TE gap above band 1 of a centred rectangular photonic crystal of round holes, with plane group c2mm

Light in the plane of an infinite crystal obeys −∇·(∇H/ε) = (2πν)² H, for the field perpendicular to the plane, where ν is 1 over the vacuum wavelength. The cell is spanned by perpendicular vectors of lengths 1 and 1.25, with the extra translation (1/2, 1/2). With centres in fractional coordinates, ε = 1 in a disc of radius 0.36 centred at (0, 0); and ε = 12 elsewhere. Bound max ν₁(k) and min ν₂(k) over the Brillouin zone.

Bounds, including that on |k|, are rounded outwards (lower ones down, upper ones up). So are the percentages that bound gap/midgap, which come from the printed bounds on ν.

Wave vectors are listed in the reciprocal basis, so exp(2πi G·r) is periodic for integers G = (h, j) with h + j even, and |G|² = h² + 0.64j². The discs fill f = 2×π×0.36²/1.25 ≈ 0.6514 of the cell. So 1/ε has mean 0.6805 and Fourier coefficients (11/12) × f F S, where F = 2J₁(x)/x at x = 2π|G| × radius, and S is the mean of exp(−2πi G·r) over the centres. These are the first few, with each entry calculated from unrounded values:

G | G² | x | F | S | coefficient
(1, 1) | 1.64 | 2.90 | 0.260 | 1 | 0.1553
(0, 2) | 2.56 | 3.62 | 0.048 | 1 | 0.0289
(2, 0) | 4 | 4.52 | −0.105 | 1 | −0.0627
(2, 2) | 6.56 | 5.79 | −0.108 | 1 | −0.0643
(1, 3) | 6.76 | 5.88 | −0.101 | 1 | −0.0606
(3, 1) | 9.64 | 7.02 | 0.0006 | 1 | 0.0004
(0, 4) | 10.24 | 7.24 | 0.018 | 1 | 0.0108

Write [g] for a function's matrix in the kept plane waves. Ritz's method, with [1/ε], gives upper bounds. By Cauchy–Schwarz, multiplication by a positive g is at least the operator that is [1/g]⁻¹ on those waves and 0 on the rest. Apply that to g = 1/ε − 1/c, with a constant c > 12. The omitted waves then decouple and see ε = c. So replacing [1/ε] by 1/c + [1/g]⁻¹ gives lower bounds, so long as each omitted wave has |k + G|² ≥ cν².

For example, at k = (1/2, 1/2) keep the two waves with |k + G|² = 0.41, the next having 1.69. The better standing wave puts 0.6514 − 0.1694 of its squared gradient in the discs, so its Ritz value is ν² ≈ 0.41×(0.4820/1 + 0.5180/12), and ν₁ ≤ 0.465. For ν = 0.228, c ≈ 32.51, and the replacement's smaller eigenvalue is 1/c + 1/(0.4820×1.0317 + 0.5180×19.021) ≈ 0.1274, at least ν²/|k|² ≈ 0.1268. So ν₁ ≥ 0.228 there.

Symmetry and time reversal leave 1/4 of the zone, a quadrilateral with corners Γ = (0, 0), (0, 1), (41/50, 0) and (9/50, 1). There |k| ≤ 0.820, so c = (least omitted |G| − 0.820)²/0.61², rounded down, serves up to ν = 0.61. The usual inverse rule, [ε]⁻¹, is the limit c → ∞, which has no such guarantee. Where a coarse search puts the edges:

waves | next G² | c | ν₁ at (0, 1) | ν₂ at (1/2, 1/2) | ν₂ by the inverse rule | time
21 | 10.24 | 15.2 | [0.315, 0.548] | [0.402, 0.554] | 0.450 | 5 ms
59 | 30.76 | 60 | [0.356, 0.466] | [0.447, 0.507] | 0.452 | 11 ms
199 | 102.44 | 232 | [0.361, 0.399] | [0.453, 0.483] | 0.454 | 64 ms
593 | 305.96 | 746 | [0.362, 0.381] | [0.455, 0.472] | 0.456 | 0.8 s

With 593 waves, the symmetry points and corners have:

k | vacuum ν² | ν₁ | ν₂
Γ | 0, 41/25 (×4) | [0.000, 0.001] | [0.576, 0.597]
(1/2, 1/2) | 0.41 (×2) | [0.272, 0.285] | [0.455, 0.472]
(0, 1) | 16/25 (×2) | [0.362, 0.381] | [0.520, 0.543]
(41/50, 0) | 0.67 (×3) | [0.356, 0.374] | [0.490, 0.510]

The quadratic form is convex in k. So on a triangle, the top Ritz value in the centre's lowest state is greatest at a corner, and bounds ν₁ from above. Five triangles give ν₁ ≤ 0.478:

corners | its ν there
Γ, (0, 1), (9/50, 1) | 0.372, 0.467, 0.478
Γ, (41/100, 0), (1/2, 1/2) | 0.220, 0.250, 0.406
Γ, (1/2, 1/2), (9/100, 1/2) | 0.218, 0.404, 0.256
(9/100, 1/2), (1/2, 1/2), (9/50, 1) | 0.312, 0.357, 0.459
(41/100, 0), (41/50, 0), (1/2, 1/2) | 0.305, 0.459, 0.364

For ν₂, take the lower-bound form, replace it by its tangent in k at the centre, and add a large penalty, of rank one, on its own lowest state there. The least eigenvalue is then at most ν₂², and concave in k, so it's least at a corner. Five triangles give ν₂ ≥ 0.395:

corners | its ν there
Γ, (0, 1), (9/50, 1) | 0.494, 0.488, 0.446
Γ, (41/100, 0), (1/4, 1/4) | 0.566, 0.490, 0.519
Γ, (1/2, 1/2), (9/50, 1) | 0.531, 0.395, 0.406
(1/4, 1/4), (41/100, 0), (1/2, 1/2) | 0.518, 0.496, 0.411
(41/100, 0), (41/50, 0), (1/2, 1/2) | 0.486, 0.443, 0.430

Now bisect the worst cell repeatedly, each half keeping its parent's bound if that is better.

triangles | max ν₁ ≤ | min ν₂ ≥ | gap/midgap ≥ | time
2 + 2 | 0.567 | 0.199 | not proved | 0.7 s
5 + 5 | 0.478 | 0.395 | not proved | 2.2 s
20 + 20 | 0.404 | 0.446 | 9.8% | 11 s
80 + 80 | 0.381 | 0.455 | 17.7% | 41 s

So 0.381 < ν < 0.455 has no TE mode. Conversely ν₁ ≥ 0.362 at (0, 1) and ν₂ ≤ 0.472 at (1/2, 1/2), which encloses both edges and limits the ratio to 26.4%. Before rounding, the cutoff's uncertainty in those two levels makes up nearly all of the enclosures' combined width. Those two Ritz states hold 81% and 54% of their electric energy where ε = 12.

TM modes fill this gap: band 2 runs from below 0.331 at (1/2, 1/2) to above 0.459 at Γ and band 3 runs from below 0.445 at (41/50, 0) to above 0.528 at (1/2, 1/2).

With 295 waves and other sizes:

radius | max ν₁ | min ν₂
0.3 | [0.285, 0.296] | [0.349, 0.366]
0.34 | [0.326, 0.345] | [0.414, 0.436]
0.38 | [0.419, 0.498] | [0.499, 0.526]